3-state Potts model on the triangular bilayer, with J₁, J₁′, J₂, J₃ and J₄′

The infinite triangular bilayer consists of the integer points (x, y, z) with z = 0 or 1, with metric R² = x² + xy + y² + z². Each site has one of 3 colours s, and H = Σ J δ(sᵢ, sⱼ), counting each pair once, with couplings labelled by symmetry class.

class | R² | example | pairs per site
1 | 1 | (0,0,0) to (1,0,0), Δz = 0 | 3
1′ | 1 | (0,0,0) to (0,0,1), Δz = ±1 | 1/2
2 | 2 | (0,0,0) to (1,0,1) | 3
3 | 3 | (0,0,0) to (1,1,0) | 3
4′ | 4 | (0,0,0) to (1,1,1), Δz = ±1 | 3

Bound the ground-state energy per site, E₀, for (J₁, J₁′, J₂, J₃, J₄′) = (20, 15, −15, 15, −21), (8, 3, −1, 3, 1), (5, 2, 4, 2, 1) and (6, 1, −5, 3, 3).

With spatial averages P = ⟨δ(sᵢ, sⱼ)⟩, the energy per site is E = 3J₁P₁ + (1/2)J₁′P₁′ + 3J₂P₂ + 3J₃P₃ + 3J₄′P₄′. An inequality that holds in every state of a small cluster can be averaged over all the cluster's symmetry images. That makes it a linear constraint on these moments in any configuration, periodic or not. Below, a, b, c, … are the values on a cluster's sites, in order, and brackets give the classes of their pairs. Each step adds a constraint that the last optimum violates, and minimizes E again. The steps were picked from a wider search, with the final certificate known.

For (20, 15, −15, 15, −21), E = 60P₁ + (15/2)P₁′ − 45P₂ + 45P₃ − 63P₄′. Term by term, E ≥ −108 at the moments (P₁, P₁′, P₂, P₃, P₄′) = (0, 0, 1, 0, 1).
On the triangle a (0,1,0), b (1,2,0), c (2,0,1) [ab in class 3; ac, bc in 4′], weights 1, 1, −1 give ⟨Σ N²⟩ = 3 + 2P₃ − 4P₄′ ≥ 1, or L₁ = 1 + P₃ − 2P₄′ ≥ 0. Here N is the total weight of the sites of one colour, and 3 integers with a given sum have the least Σ N² when as equal as possible. It was −1 at the last optimum; now linear programming gives E ≥ −153/2 at (0, 0, 1, 0, 1/2).
On the triangle a (0,0,0), b (0,1,0), c (1,0,1) [ab in 1; ac, bc in 2], weights 1, 1, −1 give ⟨Σ N²⟩ = 3 + 2P₁ − 4P₂ ≥ 1, or L₂ = 1 + P₁ − 2P₂ ≥ 0. It was −1; now E ≥ −54 at (0, 0, 1/2, 0, 1/2).
On the tetrahedron a (−1,0,0), b (0,0,0), c (0,1,0), d (1,−1,1) [ab, bc in 1; bd in 2; ac in 3; ad, cd in 4′], weights 1, 1, 1, −1 give ⟨Σ N²⟩ = 4 + 4P₁ − 2P₂ + 2P₃ − 4P₄′ ≥ 1+1, or L₃ = 1 + 2P₁ − P₂ + P₃ − 2P₄′ ≥ 0. It was −1/2; now E ≥ −83/2 at (1/3, 0, 2/3, 0, 1/2).
On the tetrahedron a (1,−1,0), b (−1,0,0), c (0,1,0), d (0,0,1) [ad, bd, cd in 2; ab, ac, bc in 3], weights 1, 1, 1, −1 give ⟨Σ N²⟩ = 4 − 6P₂ + 6P₃ ≥ 1+1, or L₄ = 1 − 3P₂ + 3P₃ ≥ 0. It was −1; now E ≥ −37 at (1/3, 0, 2/3, 1/3, 2/3).
The certificate is E + 37 = 2L₁ + L₂ + (59/2)L₃ + (9/2)L₄ + (15/2)P₁′, in which no term is negative. From above, a search of periodic cells suggests colour 1 where y + z ≡ 0 mod 2; otherwise colour 2 (4-site cell). Per cell 4 of 12, 0 of 2, 8 of 12, 4 of 12 and 8 of 12 pairs are alike, which matches the optimum, so E₀ = −37.
Relative to the ordering energy (a uniformly random configuration’s energy minus this one’s), 3/2 + 37 = 77/2, the gap went 184%, 103%, 44%, 12%, 0, and dropping one constraint reopens it to 2.6% (L₁), 1.3% (L₂), 38% (L₃) or 12% (L₄). For general couplings the multipliers are −2J₁ − J₂ − J₃ − 2J₄′ on L₁, −J₁ − 2J₂ − 2J₃ − J₄′ on L₂, (4J₁ + 2J₂ + 2J₃ + J₄′)/2 on L₃, (2J₃ + J₄′)/2 on L₄ and J₁′/2 on P₁′. Varying J₃ alone, the proof holds for 21/2 ≤ J₃ ≤ 31/2.

For (8, 3, −1, 3, 1), E = 24P₁ + (3/2)P₁′ − 3P₂ + 9P₃ + 3P₄′. With L₁ to L₄, E ≥ −1 at (0, 0, 1/3, 0, 0).
On the rhombus a (0,0,0), b (1,0,0), c (0,1,0), d (1,1,0) [ab, ac, bc, bd, cd in 1; ad in 3], unit weights give ⟨Σ N²⟩ = 4 + 10P₁ + 2P₃ ≥ 4+1+1, or L₅ = −1 + 5P₁ + P₃ ≥ 0. It was −1; now E ≥ 19/5 at (1/5, 0, 1/3, 0, 0).
On the tetrahedron a (0,0,0), b (1,1,0), c (2,−1,1), d (0,0,1) [ad in 1′; ab, cd in 3; ac, bc, bd in 4′], unit weights give ⟨Σ N²⟩ = 4 + 2P₁′ + 4P₃ + 6P₄′ ≥ 4+1+1, or L₆ = −1 + P₁′ + 2P₃ + 3P₄′ ≥ 0. It was −1; now E ≥ 152/33 at (5/33, 0, 19/33, 8/33, 17/99).
On the rectangle a (0,0,0), b (1,1,0), c (0,0,1), d (1,1,1) [ac, bd in 1′; ab, cd in 3; ad, bc in 4′], unit weights give ⟨Σ N²⟩ = 4 + 4P₁′ + 4P₃ + 4P₄′ ≥ 4+1+1, or L₇ = −1 + 2P₁′ + 2P₃ + 2P₄′ ≥ 0. It was −17/99; now E ≥ 411/88 at (5/33, 17/132, 19/33, 8/33, 17/132).
On the tetrahedron a (0,0,0), b (0,1,0), c (1,1,0), d (1,0,1) [ab, bc in 1; ad, bd, cd in 2; ac in 3], weights 1, 1, 1, −1 give ⟨Σ N²⟩ = 4 + 4P₁ − 6P₂ + 2P₃ ≥ 1+1, or L₈ = 1 + 2P₁ − 3P₂ + P₃ ≥ 0. It was −2/11; now E ≥ 19/4 at (1/6, 1/6, 1/2, 1/6, 1/6).
On a (2,−1,0), b (0,0,0), c (1,1,0), d (0,0,1), e (1,1,1) [bd, ce in 1′; ab, ac, bc, de in 3; ad, ae, be, cd in 4′], unit weights give ⟨Σ N²⟩ = 5 + 4P₁′ + 8P₃ + 8P₄′ ≥ 4+4+1, or L₉ = −1 + P₁′ + 2P₃ + 2P₄′ ≥ 0. It was −1/6; now E ≥ 5 at (1/6, 0, 1/2, 1/6, 1/3).
The certificate is E − 5 = (1/4)L₄ + (9/2)L₅ + (3/4)L₈ + (3/2)L₉. Take colour 1 where 5x − y + 6z ≡ 0, 1, 3, 10 mod 12; colour 2 for 6, 8, 9, 11; otherwise colour 3 (24-site cell). Per cell 12 of 72, 0 of 12, 36 of 72, 12 of 72 and 24 of 72 pairs are alike, which matches the optimum, so E₀ = 5.
Relative to the ordering energy, 23/2 − 5 = 13/2, the gap went 92%, 18%, 6.1%, 5.1%, 3.8%, 0, and dropping one constraint reopens it to 1.5% (L₄), 69% (L₅), 2.1% (L₈) or 3.8% (L₉). The simpler choice of colour 1 at (0,0,0), (1,0,1); colour 2 at (1,1,0), (0,1,1); otherwise colour 3, with periods (2,0,0), (0,2,0) (8-site cell) has moments (1/6, 0, 1/2, 1/6, 1/2), so the certificate's nonzero term is L₉ = 1/3, and it lies (3/2)·(1/3) = 1/2 above the lower bound.

For (5, 2, 4, 2, 1), E = 15P₁ + P₁′ + 12P₂ + 6P₃ + 3P₄′. With L₁ to L₉, E ≥ 4 at (1/5, 1, 0, 0, 0).
On the tetrahedron a (0,0,0), b (1,1,0), c (1,0,1), d (0,1,1) [cd in 1; ac, ad, bc, bd in 2; ab in 3], unit weights give ⟨Σ N²⟩ = 4 + 2P₁ + 8P₂ + 2P₃ ≥ 4+1+1, or L₁₀ = −1 + P₁ + 4P₂ + P₃ ≥ 0. It was −4/5; now E ≥ 57/10 at (1/10, 0, 1/10, 1/2, 0).
On the sites of L₃, unit weights give ⟨Σ N²⟩ = 4 + 4P₁ + 2P₂ + 2P₃ + 4P₄′ ≥ 4+1+1, or L₁₁ = −1 + 2P₁ + P₂ + P₃ + 2P₄′ ≥ 0. It was −1/5; now E ≥ 6 at (0, 0, 0, 1, 0).
On the parallelogram a (0,0,0), b (0,1,0), c (1,0,1), d (1,1,1) [ab, cd in 1; ac, bc, bd in 2; ad in 4′], unit weights give ⟨Σ N²⟩ = 4 + 4P₁ + 6P₂ + 2P₄′ ≥ 4+1+1, or L₁₂ = −1 + 2P₁ + 3P₂ + P₄′ ≥ 0. It was −1; now E ≥ 63/10 at (3/20, 0, 3/20, 1/4, 1/4).
On the tetrahedron a (0,0,0), b (0,1,0), c (0,0,1), d (1,0,1) [ab, cd in 1; ac in 1′; ad, bc, bd in 2], unit weights give ⟨Σ N²⟩ = 4 + 4P₁ + 2P₁′ + 6P₂ ≥ 4+1+1, or L₁₃ = −1 + 2P₁ + P₁′ + 3P₂ ≥ 0. It was −1/4; now E ≥ 158/25 at (4/25, 1/5, 4/25, 1/5, 1/5).
On a (0,0,0), b (1,0,0), c (1,1,0), d (1,0,1), e (0,1,1) [ab, bc, de in 1; bd in 1′; ad, ae, be, cd, ce in 2; ac in 3], unit weights give ⟨Σ N²⟩ = 5 + 6P₁ + 2P₁′ + 10P₂ + 2P₃ ≥ 4+4+1, or L₁₄ = −2 + 3P₁ + P₁′ + 5P₂ + P₃ ≥ 0. It was −8/25; now E ≥ 71/11 at (2/11, 5/11, 2/11, 1/11, 2/11).
On the sites of L₄, unit weights give ⟨Σ N²⟩ = 4 + 6P₂ + 6P₃ ≥ 4+1+1, or L₁₅ = −1 + 3P₂ + 3P₃ ≥ 0. It was −2/11; now E ≥ 13/2 at (1/6, 1/2, 1/6, 1/6, 1/6).
On a (1,−1,0), b (−1,0,0), c (0,0,0), d (0,1,0), e (1,−1,1), f (−1,0,1), g (0,0,1), k (0,1,1) [ac, bc, cd, eg, fg, gk in 1; ae, bf, cg, dk in 1′; ag, bg, ce, cf, ck, dg in 2; ab, ad, bd, ef, ek, fk in 3; af, ak, be, bk, de, df in 4′], unit weights give ⟨Σ N²⟩ = 8 + 12P₁ + 8P₁′ + 12P₂ + 12P₃ + 12P₄′ ≥ 9+9+4, or L₁₆ = −7 + 6P₁ + 4P₁′ + 6P₂ + 6P₃ + 6P₄′ ≥ 0. It was −1; now E ≥ 27/4 at (1/6, 3/4, 1/6, 1/6, 1/6).
The certificate is E − 27/4 = (15/8)L₅ + (9/8)L₁₀ + (3/2)L₁₂ + (1/2)L₁₅ + (1/4)L₁₆. Take colour 1 at (0,0,0), (0,0,1); colour 2 at (0,1,0), (0,1,1), (1,1,1); otherwise colour 3, with periods (2,0,0), (0,2,0) (8-site cell). Per cell 4 of 24, 3 of 4, 4 of 24, 4 of 24 and 4 of 24 pairs are alike, which matches the optimum, so E₀ = 27/4.
Relative to the ordering energy, 37/3 − 27/4 = 67/12, the gap went 49%, 19%, 13%, 8.1%, 7.7%, 5.3%, 4.5%, 0, and dropping one constraint reopens it to 29% (L₅), 1.7% (L₁₀), 2.2% (L₁₂) or 4.5% (L₁₆). Dropping just L₁₅ costs nothing. In this structure (1,1,0) and its periodic copies can each change at no cost, and no two share a term, so the residual entropy is at least (1/8) ln 2 per site.

For (6, 1, −5, 3, 3), E = 18P₁ + (1/2)P₁′ − 15P₂ + 9P₃ + 9P₄′. With L₁ to L₁₆, E ≥ −8/3 at (1/6, 2/3, 1/2, 1/6, 0).
On a (0,0,0), b (1,0,0), c (0,1,0), d (1,1,0), e (1,0,1), f (0,1,1) [ab, ac, bc, bd, cd, ef in 1; be, cf in 1′; ae, af, bf, ce, de, df in 2; ad in 3], weights 1, 1, 1, 1, −1, −1 give ⟨Σ N²⟩ = 6 + 12P₁ − 4P₁′ − 12P₂ + 2P₃ ≥ 1+1, or L₁₇ = 2 + 6P₁ − 2P₁′ − 6P₂ + P₃ ≥ 0. It was −7/6; now E ≥ −11/8 at (1/8, 0, 13/24, 1/2, 0).
On a (2,0,0), b (0,1,0), c (1,2,0), d (2,0,1), e (0,1,1), f (1,2,1), with [ab] for δ(a, b), add these lines, whose means follow the arrows:
  2([ad] + [be] + [cf]) → 6P₁′
  [ab] + [ac] + [bc] + [de] + [df] + [ef] → 6P₃
  2([ae] + [af] + [bd] + [bf] + [cd] + [ce]) → 12P₄′
Over 3⁶ states the least sum is 4, so L₁₈ = −2 + 3P₁′ + 3P₃ + 6P₄′ ≥ 0. It was −1/2; now E ≥ −11/12 at (5/36, 0, 19/36, 1/3, 1/6).
On a (0,0,0), b (1,0,0), c (2,0,0), d (0,1,0), e (1,1,0), f (0,2,0), g (1,0,1), k (0,1,1), l (1,1,1), add:
  2([bd] + [be] + [de]) + [ab] + [ad] + [bc] + [ce] + [df] + [ef] + [gk] + [gl] + [kl] → 15P₁
  −([bg] + [dk] + [el]) → −3P₁′
  −([ag] + [ak] + [bk] + [bl] + [cg] + [cl] + [dg] + [dl] + [eg] + [ek] + [fk] + [fl]) → −12P₂
  [ae] + [bf] + [cd] → 3P₃
Over 3⁹ states the least sum is −3, so L₁₉ = 1 + 5P₁ − P₁′ − 4P₂ + P₃ ≥ 0. It was −1/12; now E ≥ −2/3 at (7/45, 1/5, 43/90, 1/3, 1/15).
The certificate is E + 2/3 = L₉ + (1/2)L₁₇ + (7/6)L₁₈ + 3L₁₉. Take colour 1 at (0,0,0), (0,1,0), (1,2,0), (0,3,0), (0,−1,1), (1,0,1), (2,1,1), (0,2,1); colour 2 at (1,−1,0), (2,0,0), (2,1,0), (0,2,0), (0,0,1), (1,1,1), (2,2,1), (0,3,1); otherwise colour 3, with periods (3,0,0), (−2,4,0) (24-site cell). Per cell 6 of 72, 0 of 12, 36 of 72, 48 of 72 and 0 of 72 pairs are alike, and the moments are (1/12, 0, 1/2, 2/3, 0), so −2/3 ≤ E₀ ≤ 0. The gap, 1/3 + (1/2)·(1/6) + 3·(1/12) = 2/3, comes from L₉ = 1/3, L₁₇ = 1/6 and L₁₉ = 1/12. The search did not close it.
Relative to the ordering energy, 43/6, the gap went 37%, 19%, 13%, 9.3%, and dropping one constraint widens it to 11% (L₉), 12% (L₁₇), 17% (L₁₈) or 13% (L₁₉). The simpler choice of colour 1 where x − y + z ≡ 0 mod 3; colour 2 for 2; otherwise colour 3 (6-site cell) has moments (0, 0, 1/2, 1, 0), so the certificate's nonzero terms are L₉ = 1 and L₁₈ = 1, and it lies 1 + (7/6)·1 = 13/6 above the lower bound.

The searches whose results were kept took 0.9 s.